A Delsarte–Yudin test of orthogonal simplices with 3, 3 and 4 vertices as a ground state of −ln r on S⁶

N = 10 classical particles lie on the unit sphere in ℝ⁷, and r is the chord between two. The energy E sums −ln r over all 45 pairs, and E₀ is its minimum. The candidate is the vertices of regular simplices of 3, 3 and 4 points, centred at 0 in mutually orthogonal subspaces.

Bounds are rounded outwards (lower ones down, upper ones up). Unlike other decimals, differences from a bound (also as percentages) use its printed value, and shares of the slack are rounded so that they add up.

The simplices contain 6 pairs with inner product −1/2 and 6 pairs with inner product −1/3, and the other 33 pairs are orthogonal.

With t = x·y = 1 − r²/2, a pair has f(t) = −½ ln(2 − 2t). The zonal polynomials of S⁶ are P₁ = t, P₂ = (7t² − 1)/6, P₃ = (3t³ − t)/2, P₄ = (33t⁴ − 18t² + 1)/16, P₅ = (143t⁵ − 110t³ + 15t)/48, … Decimals are calculated from unrounded values, and then rounded.
t | partners n (mean) | f | P₂ | P₃ | P₄ | P₅
−1/2 | 6/5 | −0.5493061 | 1/8 | 1/16 | −23/256 | 19/512
−1/3 | 6/5 | −0.4904146 | −1/27 | 1/9 | −1/27 | −23/729
0 | 33/5 | −0.3465736 | −1/6 | 0 | 1/16 | 0
So E/N = ½ Σ n f = −1.767525. The candidate's structure factors S_k = 1 + Σ n P_k are S₁ = 0, S₂ = 1/180, S₃ = 29/24, S₄ = 7259/5760, S₅ = 62623/62208, so it's a 1-design. Any configuration's S_k are sums of squares, and for h = Σ c_k P_k,
2E/N = 10c₀ − h(1) + Σ n (f − h) + Σ_(k≥1) c_k S_k.
A bound needs h ≤ f and c₁, c₂, … ≥ 0.

Interpolating f at its own −1/2, −1/2, −1/3, −1/3, 0, 0 gives Newton coefficients −0.5493061, 0.3333333, 0.1200946, 0.0588643, 0.04092727, 0.03116988, and h = −0.3065362 + 0.5577601 P₁ + 0.2571112 P₂ + 0.1220593 P₃ + 0.04503131 P₄ + 0.01046262 P₅. It proves E₀/N ≥ −1.8757, and misses the candidate by (c₂S₂ + c₃S₃ + c₄S₄ + c₅S₅)/2 ≈ 0.108.

In an ideal 2-design, the 9 partners would have Σt = −1, Σt² = 3/7. Radau quadrature puts them at −1 and the root of 14t + 1, with weights 0.38, 8.62. The divided differences of f at −1, −1/14, −1/14 are
order 0: −0.6931472, −0.38107, −0.38107
order 1: 0.3360831, 0.4666667
order 2: 0.1406285
Newton's products expand as
t + 1 = 1 + P₁
(t + 1)(t + 1/14) = 3/14 + (15/14) P₁ + (6/7) P₂
So h = −0.3269294 + 0.4867564 P₁ + 0.1205387 P₂. The slack f − h = (t + 1)(t + 1/14)² f⁽³⁾(ξ)/6 is nonnegative, like every derivative of f. Hence E₀/N ≥ (10c₀ − h(1))/2 ≈ (10 × (−0.3269294) − 0.2803657)/2, and
−1.77483 ≤ E₀/N ≤ −1.76752.

These bounds differ by 0.00731, which is 1.8% of the 0.411 saved over random positions. Of the slack, 48.8% comes from t = −1/2, 26.5% from t = −1/3, 20.1% from t = 0 and 4.6% from S₂. The best of 100 numerical descents has the candidate's energy, to 0.01% of the gap, so its optimality is left open here.

Lower degrees give −1.797 (degree 1, contacts at −0.111).